Which solvable potential comes closest to a sum of two powers?

In the continuum in three dimensions, H = −∇² + V(r) (ħ = 1, mass ½), with V(r) = r + √r. With n radial nodes, bound the levels (n = 0, ℓ = 1), (n = 1, ℓ = 0), (n = 1, ℓ = 1) and (n = 2, ℓ = 0) by pointwise comparison with solvable potentials. Errors, in brackets, are relative to the kinetic energy.

Bounds are rounded outwards (lower ones down, upper ones up). Errors and the gap come from the printed numbers.

Let U be V plus the centrifugal term. If U − W ≥ c everywhere, min–max puts each level above c plus W's level, and U − W ≤ c puts it below. Each c is proved in interval arithmetic, for rounded parameters. Only some of the forms tried are listed. On each side the last is the best, leaving aside any that barely improves on a simpler one. Errors are measured from the middle of the node count's interval.

For n = 0, ℓ = 1, U = r + √r + 2/r², and a validated node count gives 4.7981 < E < 4.7982, with a kinetic energy near 1.37.
- The Coulomb form, W = s(s − 1)/r² − b/r, has the level −b²/(2n + 2s)². With s = 2 and b = 4.47: W = 2/r² − 4.47/r and U − W ≥ 5.624, tightest at r ≈ 1.8. Adding −(4.47/4)² ≈ −1.249 gives E ≥ 4.37 (31%).
- The Pöschl–Teller form, W = α²s(s − 1)/sinh²(αr) − α²b(b + 1) sech²(αr), has the level −α²(b − s − 2n)² if b > s + 2n. With α = 0.3, s = 1.88 and b = 7.42: W = 0.148896/sinh²(0.3r) − 5.622876 sech²(0.3r) and U − W ≥ 7.535, tightest at r ≈ 1.1 and 2.6. Adding −(0.3·5.54)² ≈ −2.7622 gives E ≥ 4.772 (1.9%).
- From below, the search found no gain from moving s away from 2 in the Coulomb form.
- The oscillator form, W = s(s − 1)/r² + b²r², has the level b(4n + 2s + 1). With s = 2 and b = 0.568: W = 2/r² + 0.322624r² and U − W ≤ 2.127, tightest at r ≈ 2.1. Adding 0.568·5 ≈ 2.840 gives E ≤ 4.97 (13%).
- The trigonometric Rosen–Morse form, W = s(s − 1)α²/sin²(αr) − bα cot(αr), has the level −b²/(2n + 2s)² + α²(n + s)² inside a wall at π/α. With α = 0.52, s = 2.57 and b = 4.74: W = 1.09103696/sin²(0.52r) − 2.4648 cot(0.52r) and U − W ≤ 3.912, tightest at r ≈ 1.2 and 2.6. Adding 1.3364² − (4.74/5.14)² ≈ 0.9356 gives E ≤ 4.848 (3.6%).
- From above, the search found no gain from moving s away from 2 in the oscillator form.
The gap is 5.5%. This is how far the two best curves lie from U:
r | 0.79 | 1.3 | 2 | 2.8 | 3.7
probability inside r | 2% | 15% | 52% | 86% | 98%
Pöschl–Teller, below | 0.0652 | 0.0053 | 0.0130 | 0.0040 | 0.1408
trigonometric Rosen–Morse, above | 0.2114 | 0.0023 | 0.0179 | 0.0049 | 0.2904

For n = 1, ℓ = 0, U = r + √r, and a validated node count gives 5.6468 < E < 5.6469, with a kinetic energy near 1.63.
- Pöschl–Teller, with α = 0.32, s = 0.93 and b = 7.29: W = −0.00666624/sinh²(0.32r) − 6.18845184 sech²(0.32r) and U − W ≥ 7.4963, tightest at r ≈ 0.49 and 3.1. Adding −(0.32·4.36)² ≈ −1.9466 gives E ≥ 5.549 (6.0%).
- Oscillator, with s = 1 and b = 0.498: W = 0.248004r² and U − W ≤ 2.537, tightest at r ≈ 2.6. Adding 0.498·7 ≈ 3.486 gives E ≤ 6.03 (24%).
- Trigonometric Rosen–Morse, with α = 0.56, s = 1.59 and b = 3.47: W = 0.29418816/sin²(0.56r) − 1.9432 cot(0.56r) and U − W ≤ 4.246, tightest at r ≈ 0.63 and 3.3. Adding 1.4504² − (3.47/5.18)² ≈ 1.655 gives E ≤ 5.91 (16%).

For n = 1, ℓ = 1, U = r + √r + 2/r², and a validated node count gives 6.6046 < E < 6.6047, with a kinetic energy near 1.92.
- Coulomb, with s = 2 and b = 7.55: W = 2/r² − 7.55/r and U − W ≥ 7.094, tightest at r ≈ 2.4. Adding −(7.55/6)² ≈ −1.583 gives E ≥ 5.51 (57%).
- Pöschl–Teller, with α = 0.23, s = 1.86 and b = 11.5: W = 0.08461884/sinh²(0.23r) − 7.604375 sech²(0.23r) and U − W ≥ 9.6432, tightest at r ≈ 1.0 and 3.8. Adding −(0.23·7.64)² ≈ −3.0878 gives E ≥ 6.555 (2.6%).
- Oscillator, with s = 2 and b = 0.45: W = 2/r² + 0.2025r² and U − W ≤ 2.916, tightest at r ≈ 3.2. Adding 0.45·9 ≈ 4.050 gives E ≤ 6.97 (19%).
- Trigonometric Rosen–Morse, with α = 0.42, s = 2.76 and b = 6.49: W = 0.85688064/sin²(0.42r) − 2.7258 cot(0.42r) and U − W ≤ 4.964, tightest at r ≈ 1.1 and 3.9. Adding 1.5792² − (6.49/7.52)² ≈ 1.749 gives E ≤ 6.72 (6.0%).

For n = 2, ℓ = 0, U = r + √r, and a validated node count gives 7.334 < E < 7.335, with a kinetic energy near 2.15.
- Pöschl–Teller, with α = 0.24, s = 0.91 and b = 11.5: W = −0.00471744/sinh²(0.24r) − 8.28 sech²(0.24r) and U − W ≥ 9.687, tightest at r ≈ 0.51 and 4.3. Adding −(0.24·6.59)² ≈ −2.501 gives E ≥ 7.18 (7.2%).
- Oscillator, with s = 1 and b = 0.419: W = 0.175561r² and U − W ≤ 3.223, tightest at r ≈ 3.6. Adding 0.419·11 ≈ 4.609 gives E ≤ 7.84 (24%).
- Trigonometric Rosen–Morse, with α = 0.43, s = 1.9 and b = 5.37: W = 0.316179/sin²(0.43r) − 2.3091 cot(0.43r) and U − W ≤ 5.382, tightest at r ≈ 0.72 and 4.5. Adding 1.677² − (5.37/7.8)² ≈ 2.3383 gives E ≤ 7.73 (18%).

By these comparisons, the step from (n = 0, ℓ = 1) up to (n = 1, ℓ = 0) is between 0.70 and 1.14, which proves their order.